The vertical singlet–triplet gap of NBr, by partitioning

NBr has a bond of 1.79 Å, with z pointing from N to Br. Ĥ is the Coulomb Hamiltonian of 12 electrons (30 more are frozen) in 8 orbitals: 8σ² 9σ² 10σ² 4π⁴ 5π² of Hartree–Fock (ROHF) in cc-pVTZ, and the virtual combination closest to the STO-3G space. Its rounded integrals define a finite-basis problem, not the continuum one. Energies are in mEh, with totals counted from E(ROHF) = −2626.841 Eh. The spin-averaged Fock levels are 8σ −1170 (51% on Br), 9σ −897 (54% on Br), 10σ −532 (57% on N), 4π −481 (95% on Br), 5π −195 (95% on N) and 11σ 265 (51% on Br). Percentages are uncertified weights of orbitals on atoms and, below, of vectors in excitations i → a of the ROHF determinant (only the largest are listed). The active orbitals are then relaxed to minimize the mean energy of the two states below (CASSCF), and keep their names.

Bound G = E(triplet) − E(singlet) between the lowest states of each spin in these orbitals (labels in C₂v), from growing sets of perturbatively selected configurations. Bounds are rounded outwards. Widths are taken from the printed bounds; other table entries, intermediate steps and diagnostics use unrounded values.

As an exception, the bounds on G come from the printed bounds on the two energies. The Ritz bound U is rounded up.

Each set starts from the heaviest configuration in its spin's lowest state, as found by an untimed diagonalization. The kept configurations give a Ritz bound U, with residual r. Replacing Ĥ's block among the others by anything smaller gives a lower bound, as a small Schur complement. Two choices are a flat floor q, and a scaled diagonal U + κ(D − U), with D each configuration's mean energy. The best q and κ are found from that whole block, and proved by Cholesky factorizations. For small r, the scaled bound is usually about U − e₂/κ, where e₂ = Σr²/(D − U) is the second-order correction.

The singlet (104 ¹A₁ states) starts from another filling of 5π². Left outside is a state that is 86% other fillings of 5π², too low for a useful κ. With a residual norm of 253.26 and q = 25, the flat bound is 60.16 − √(35.16² + 253.26²) ≈ −195.6.
kept | ms | U | ‖r‖ | q | flat bound | e₂ | κ | scaled bound | state that limits κ
1 | 2 | 95.4 | 253 | 25 | −195.6 | – | – | – | 86% other fillings of 5π²
4 | 2 | 57.1 | 199 | 204 | −116.7 | 41.1 | 0.33 | −46.6 | 67% 4π → 5π
8 | 2 | 35.0 | 157 | 280 | −73.3 | 20.2 | 0.44 | −26.8 | 39% 4π² → 5π²
15 | 3 | 21.1 | 108 | 435 | −22.2 | 8.05 | 0.46 | −1.6 | 44% 10σ 4π² → 5π² 11σ
27 | 3 | 15.1 | 60.7 | 436 | −10.2 | 2.27 | 0.58 | 10.3 | 42% 10σ 4π² → 5π² 11σ
47 | 3 | 13.4 | 35.9 | 437 | 1.4 | 0.652 | 0.63 | 12.2 | 55% 10σ² → 5π²
With 27 kept, the scaled bound is 2.4 under the uncertified 12.698, and the flat one 23. Plain U − e₂ is no bound: with 4 kept it gives 16.0, above that 12.698.

The triplet (96 ³A₂ states) starts from ROHF's occupations. Its largest second-order terms are 18.8 (10σ² → 11σ²), 15.2 (10σ 4π → 5π 11σ) and 2.58 (8σ² → 11σ²). With a residual norm of 218.82 and q = 173, the flat bound is 88.40 − √(84.60² + 218.82²) ≈ −146.3.
kept | ms | U | ‖r‖ | q | flat bound | e₂ | κ | scaled bound | state that limits κ
1 | 2 | 3.8 | 219 | 173 | −146.3 | 49.7 | 0.42 | −90.6 | 75% 4π → 5π
5 | 2 | −19.0 | 151 | 179 | −104.5 | 21.6 | 0.45 | −65.3 | 69% 4π → 5π
8 | 2 | −23.3 | 140 | 256 | −87.8 | 17.9 | 0.48 | −64.3 | 42% 4π² → 5π²
16 | 2 | −30.1 | 129 | 578 | −57.7 | 11.6 | 0.48 | −54.7 | 43% 10σ 4π² → 5π² 11σ
25 | 2 | −38.2 | 69.5 | 578 | −47.5 | 3.47 | 0.56 | −45.0 | 32% 9σ 4π² → 5π² 11σ
45 | 3 | −40.6 | 37.7 | 582 | −43.4 | 0.865 | 0.61 | −42.3 | 31% 9σ 4π² → 5π² 11σ
With 25 kept, the scaled bound is 3.4 under the uncertified −41.581, and the flat one 5.9. Plain U − e₂ is no bound: with 5 kept it gives −40.6, above that −41.581. Ignoring the signs outside the kept 25, as Gershgorin's discs do, would cut κ from 0.56 to −0.02.

Factorizations show that no other symmetry of either spin in this space falls below its bound. Row by row, with the better lower bound, G lies in [−186.0, 199.4], [−122.4, 27.6], [−99.3, 3.5], [−75.8, −28.5], [−60.1, −48.5] and [−55.7, −52.8]. The last is [−1.516, −1.436] eV, with a width of 5.3% of the uncertified |G| = 54.28 mEh. In this space the triplet is lower, as row 4 is the first to show.

Varying N–Br, with new orbitals and about 45% kept:
N–Br | singlet | energy | triplet | energy | G
1.60 Å | ¹A₁, 92% other fillings of 5π² | [32.15, 33.00] | ³A₂, 95% ROHF's occupations | [−13.8, −12.3] | [−46.80, −44.45]
1.79 Å | ¹A₁, 89% other fillings of 5π² | [12.2, 13.4] | ³A₂, 94% ROHF's occupations | [−42.3, −40.6] | [−55.7, −52.8]
2.10 Å | ¹A₁, 86% other fillings of 5π² | [32.9, 34.4] | ³A₂, 90% ROHF's occupations | [−33.1, −31.7] | [−67.5, −64.6]
2.40 Å | ¹A₁, 82% other fillings of 5π² | [60.2, 64.8] | ³A₂, 79% ROHF's occupations | [−17.9, −12.7] | [−82.7, −72.9]
2.90 Å | ¹A₁, 70% other fillings of 5π² | [−25.5, 96.0] | ³A₂, 52% ROHF's occupations | [−53.9, 1.4] | [−149.9, 26.9]

So G falls at each step up to 2.40 Å.